Density-matrix bounds for isocyanic acid (HNCO) as the orbital space grows

The model geometry is planar Cs, with these bond lengths in Å: C–N 1.21; C–O 1.16; N–H 0.99. Angles: N–C–O 180°, H–N–C 133°. H(M) is the Coulomb Hamiltonian of 10 electrons in the 5 highest filled orbitals of restricted Hartree–Fock/def2-SVP and the first M − 5 of their MP2 natural virtual orbitals, with 6 inner orbitals (6 a′) kept full. This finite model is defined by its integrals in double precision, and its lower bounds say nothing about the continuum.

Orbitals (Cs labels; main atomic weights; outer means beyond the valence shells):
1 (a′): on O; O 2p 64%, O 2s 21%
2 (a″): π(C–N, C–O); O 2p 50%, C 2p 36%
3 (a′): in-plane π(C–N, C–O); O 2p 47%, C 2p 34%
4 (a′): nonbonding; N 2p 60%, O 2p 31%
5 (a″): mixed π; N 2p 62%, O 2p 33%
6 (a″): π*(C–N, C–O); C 2p 57%, N 2p 23%
7 (a′): in-plane π*(C–N, C–O); C 2p 60%, O 2p 19%
8 (a′): partly outer
9 (a′): outer
10 (a″): outer O p
11 (a′): partly outer

E(M) is its lowest singlet eigenvalue, in millihartree (mEh) from the Hartree–Fock determinant Φ, at −167.6310 hartree. How tight are the lower bounds at M = 7, 8, 10 and 11, and does a bound for one space hold in the next?

Energy bounds are rounded outwards (lower ones down, upper ones up), and the tabulated MP2, CCSD and CCSD(T) energies towards E. The gaps and percentages that follow come from the printed numbers.

⟨H⟩ is linear in the one- and two-electron density matrices (the moments), so its minimum under conditions that every state obeys is a lower bound, here certified in interval arithmetic. The minimizing moments are called the optimum. With annihilators a, occupations n = a†a and their total N, ⟨B†B⟩ ≥ 0 for any linear combination B of monomials aa (D), a†a† (Q) or a†a (G). For aaa (T1) or a†aa (T2), the three-electron terms cancel in ⟨B†B + BB†⟩ ≥ 0. The moments are spin-invariant, and obey the sum rules ⟨X(N − 10)⟩ = ⟨XS_z⟩ = 0 for X = 1 or a†a.

The MP2 occupations of orbitals 6 to 11 are 0.050, 0.050, 0.017, 0.0090, 0.0089, 0.0054. Full CI gives the trial states Ψ, which are numerically exact.
M | determinants | totally symmetric singlet functions | distinct moments | E ≤
7 | C(7,5)² = 441 | 104 | 353 | −75.1498
8 | C(8,5)² = 3,136 | 606 | 583 | −107.149
10 | C(10,5)² = 63,504 | 9,772 | 1,358 | −148.64
11 | C(11,5)² = 213,444 | 30,632 | 1,969 | −154.42

Lower bounds, each with its gap over the correlation energy −E(M) and its seconds (– was not run):
M | DQ | DQG | DQG+T1 | DQG+T1+T2
7 | −220.9 (194%, 0.08) | −78.01 (3.8%, 0.2) | −77.69 (3.4%, 0.4) | −75.2779 (0.17%, 2.7)
8 | −531 (396%, 0.1) | −112.90 (5.4%, 0.3) | −111.45 (4.0%, 0.7) | −107.430 (0.26%, 5.1)
10 | −1122 (655%, 1.9) | −161.84 (8.9%, 2.0) | −155.55 (4.6%, 5.6) | –
11 | −1407 (811%, 2.7) | −173.73 (13%, 4.4) | −164.57 (6.6%, 13) | –

At M = 7 (moments are uncertified), the DQG optimum violates T2, for example on orbitals 2 [π(C–N, C–O)], 3 [in-plane π(C–N, C–O)], 6 [π*(C–N, C–O)] and 7 [in-plane π*(C–N, C–O)]. Take B₁ = a†₂↓a₆↑a₃↓ and B₂ = a†₂↓a₇↓a₂↑ (braces are anticommutators).
rounded mean of | Ψ | DQG
{B₁†, B₁} = (1−n₂↓)n₃↓n₆↑ + n₂↓(1−n₃↓)(1−n₆↑) = n₂↓ − n₂↓n₃↓ − n₂↓n₆↑ + n₃↓n₆↑ | 0.0099 | 0.0115
{B₂†, B₂} = n₂↑(1−n₂↓)n₇↓ + (1−n₂↑)n₂↓(1−n₇↓) | 0.0042 | 0.0025
{B₁†, B₂} = [(1−n₂↓) + n₂↓]a†₃↓a†₆↑a₇↓a₂↑ = a†₃↓a†₆↑a₇↓a₂↑ | −0.0057 | −0.0060
In the last column the cross term's size exceeds the Cauchy–Schwarz limit √(0.0115×0.0025) = 0.0054. For B = B₁ + 2B₂, ⟨B†B + BB†⟩ = 0.0115 + 4×0.0025 − 4×0.0060 = −0.0025, against 0.0039 in Ψ. Alone, this 2×2 block gives E ≥ −77.97, closing 1.4% of the gap.

At M = 8, the DQG optimum violates T1, for example on orbitals 1 [on O], 3 [in-plane π(C–N, C–O)], 4 [nonbonding] and 8 [partly outer]. Take B₁ = a₈↑a₄↓a₁↑ and B₂ = a₈↑a₃↓a₁↑.
rounded mean of | Ψ | DQG
{B₁†, B₁} = n₁↑n₄↓n₈↑ + (1−n₁↑)(1−n₄↓)(1−n₈↑) = 1 − n₁↑ − n₄↓ − n₈↑ + n₁↑n₄↓ + n₁↑n₈↑ + n₄↓n₈↑ | 0.0004 | 0.0004
{B₂†, B₂} = n₁↑n₃↓n₈↑ + (1−n₁↑)(1−n₃↓)(1−n₈↑) | 0.0004 | 0.0000
{B₁†, B₂} = [n₁↑n₈↑ − (1−n₁↑)(1−n₈↑)]a†₄↓a₃↓ = −(1 − n₁↑ − n₈↑)a†₄↓a₃↓ | 0.0001 | 0.0007
In the last column B₂ has a mean square of about zero, which by Cauchy–Schwarz leaves no room for such a cross term. For B = B₁ − B₂, ⟨B†B + BB†⟩ = 0.0004 + 0.0000 − 2×0.0007 = −0.0010, against 0.0006 in Ψ. Alone, this 2×2 block gives E ≥ −112.88, closing 0.3% of the gap.

At M = 8, the DQG optimum violates T2, for example on orbitals 1 [on O], 7 [in-plane π*(C–N, C–O)] and 8 [partly outer]. Take B₁ = a†₁↓a₈↑a₇↑ and B₂ = a†₇↓a₈↑a₁↑.
rounded mean of | Ψ | DQG
{B₁†, B₁} = (1−n₁↓)n₇↑n₈↑ + n₁↓(1−n₇↑)(1−n₈↑) = n₁↓ − n₁↓n₇↑ − n₁↓n₈↑ + n₇↑n₈↑ | 0.9642 | 0.9632
{B₂†, B₂} = n₁↑(1−n₇↓)n₈↑ + (1−n₁↑)n₇↓(1−n₈↑) | 0.0008 | −0.0001
{B₁†, B₂} = −[n₈↑ + (1−n₈↑)]a†₇↑a†₇↓a₁↓a₁↑ = −a†₇↑a†₇↓a₁↓a₁↑ | 0.0179 | 0.0301
The last column's −0.0001 for B₂ is already impossible, and the cross term makes it worse. For B = B₁ − 20B₂, ⟨B†B + BB†⟩ = 0.9632 − 400×0.0001 − 40×0.0301 = −0.2808, against 0.5682 in Ψ. Alone, this 2×2 block gives E ≥ −112.85, closing 0.9% of the gap.

At M = 10, the DQG optimum violates T1, for example on orbitals 4 [nonbonding], 7 [in-plane π*(C–N, C–O)] and 9 [outer]. For B = a₉↑a₇↑a₄↑, {B†, B} = n₄↑n₇↑n₉↑ + (1−n₄↑)(1−n₇↑)(1−n₉↑) = 1 − n₄↑ − n₇↑ − n₉↑ + n₄↑n₇↑ + n₄↑n₉↑ + n₇↑n₉↑ has the mean 0.0005 in Ψ, but −0.0011 in that optimum. Alone, this inequality gives E ≥ −161.71, closing 1.0% of the gap.

The best bounds enclose the fall in E at each step. The last two columns name the first trial state that lies below the smaller space's lower bound.
step | at least | at most | undercuts DQG | undercuts DQ
7 → 8 | −75.2779 − (−107.149) = 31.8711 | −75.1498 − (−107.430) = 32.2802 | M = 8 | none here
8 → 10 | −107.430 − (−148.64) = 41.21 | −107.149 − (−155.55) = 48.401 | M = 10 | none here
10 → 11 | −155.55 − (−154.42) = −1.13, but 0 since the spaces are nested | −148.64 − (−164.57) = 15.93 | none here | none here
So a bound does not carry over: the best one for M = 7 or 8 is provably false in the next space.

Floating-point approximations, and the side of E(M) on which the bounds put them:
M | MP2 | CCSD | CCSD(T)
7 | −64.4 above | −69.9 above | −74.48 above
8 | −101.7 above | −101.5 above | −106.81 above
10 | −139.8 above | −144.2 above | −147.85 above
11 | −145.2 above | −149.7 above | −153.62 above
With all 36 virtual orbitals, MP2 gives −259.6.